Barta's bound for the XY model on a 13-site fragment of the square lattice

For 13 spins 1/2, H = Σ (SᵢˣSⱼˣ + SᵢʸSⱼʸ) over 18 bonds: 1–2, 1–4, 2–5, 3–4, 3–6, 4–5, 4–7, 5–8, 6–7, 6–9, 7–8, 7–10, 8–11, 9–10, 10–11, 10–12, 11–13, 12–13. Bound the lowest energy E with total Sᶻ = 1/2, and the step from E to the lowest energy with Sᶻ = 3/2.

Bounds are rounded outwards (lower ones down, upper ones up) unless marked “about”, and the stars' minima are rounded down. Errors and the step's range come from the printed bounds.

Rotating the sublattice {2,4,6,8,10,13} by π about z (Marshall) makes every exchange element −1/2, so E ≥ min Hψ/ψ for any ψ > 0 on the 1716 configurations with 6 spins down. If a counts antiparallel bonds, ψ = 1 has Hψ/ψ = −0.5a. As a is at most 18 and averages 18×2×6×7/(13×12) = 126/13, −9 ≤ E ≤ −4.846.

Take ψ = tᵃ with t = 1.13. Exchanging an antiparallel bond's spins adds −½t^(the change in a) to the diagonal energy. The worst configuration at each a:
a | configurations | down spins of the worst | Hψ/ψ
18 | 1 | {2,4,6,8,10,13} | −½(2t⁻² + 4t⁻³ + 6t⁻⁴ + 4t⁻⁵ + 2t⁻⁶) ≥ −5.576
16 | 6 | {2,4,6,8,10,12} | −½(t² + t⁻¹ + 3t⁻² + 3t⁻³ + 4t⁻⁴ + 3t⁻⁵ + t⁻⁶) ≥ −5.577
15 | 13 | {1,5,6,7,11,12} | −½(2t + 6t⁻² + 5t⁻³ + 2t⁻⁴) ≥ −5.826
14 | 32 | {2,4,6,7,11,12} | −½(2t + 1 + 3t⁻¹ + 6t⁻² + 2t⁻³) ≥ −6.000
13 | 84 | {2,4,7,8,9,13} | −½(t² + t + 4 + 2t⁻¹ + 3t⁻² + 2t⁻³) ≥ −5.957
12 | 155 | {2,5,6,7,10,13} | −½(2t² + 3t + 1 + 3t⁻¹ + 3t⁻²) ≥ −5.975
11 | 255 | {2,3,4,7,10,11} | −½(2t² + 5t + 2 + t⁻¹ + t⁻²) ≥ −5.936
10 | 368 | {3,4,5,9,10,11} | −½(4t² + 4t + 2) ≥ −5.814
9 | 329 | {1,3,4,9,10,11} | −½(t³ + 5t² + 3t) ≥ −5.609
8 | 269 | {1,3,4,7,10,12} | −½(t⁵ + 2t³ + 3t² + 2t) ≥ −5.410
7 | 136 | {2,5,8,9,10,11} | −½(t⁵ + 3t³ + 3t²) ≥ −5.001
6 | 39 | {1,3,4,6,7,8} | −½(t⁶ + 2t³ + 2t² + 1) ≥ −4.261
5 | 23 | {3…8} | −½(t⁶ + 2t⁴ + 2t³) ≥ −4.115
4 | 6 | {1,2,4,5,7,8} | −½(3t⁴ + t³) ≥ −3.168
So E ≥ −6.000. Raising t worsens the row a = 12, and lowering it a = 14. Numerically, those values of a hold 17% and 6.9% of the true state's weight.

For comparison, a star of d bonds with Sᶻ = m has its lowest level at −Δ/4 − ½√((d+1)²/4 + (Δ² − 1)m²) if |m| ≤ (d − 1)/2, where Δ = 0 is the zz coupling. Its polarized states, at Δd/4, lie higher. H is the sum of the stars of 2, 3 and 4 bonds around {2,4,6,8,10,13}, with the minima −½√(1.5² − 1×0.5²), −4/4 and −½√(2.5² − 1×0.5²), so E ≥ −2×0.708 − 2×1 − 2×1.225 = −5.866.

The eigenvector certifies −5.32069 ≤ E ≤ −5.32068. Barta's and Rayleigh's bounds, each optimized, with parameters counted after symmetry and errors relative to that upper end:
  tᵃ (1 parameter): −5.977 (12%) and −5.191 (2.4%)
  a factor per bond and site (17 parameters): −5.800 (9.0%) and −5.240 (1.5%)
  + pairs at distance 2 (31 parameters, 0.3 s): −5.521 (3.8%) and −5.309 (0.22%)
  + all pairs (42 parameters, 0.4 s): −5.428 (2.0%) and −5.3175 (0.060%)
Rayleigh's best t is about 1.179, and at its unrounded value Barta's bound is about −6.1.

With 5 spins down, such functions give [−5.162, −5.0395]. So by them alone the step lies between −5.162 + 5.3175 = 0.1555 and −5.0395 + 5.428 = 0.3885. That sector's eigenvector certifies [−5.04297, −5.04296], and the two eigenvectors narrow the difference to [0.27771, 0.27773].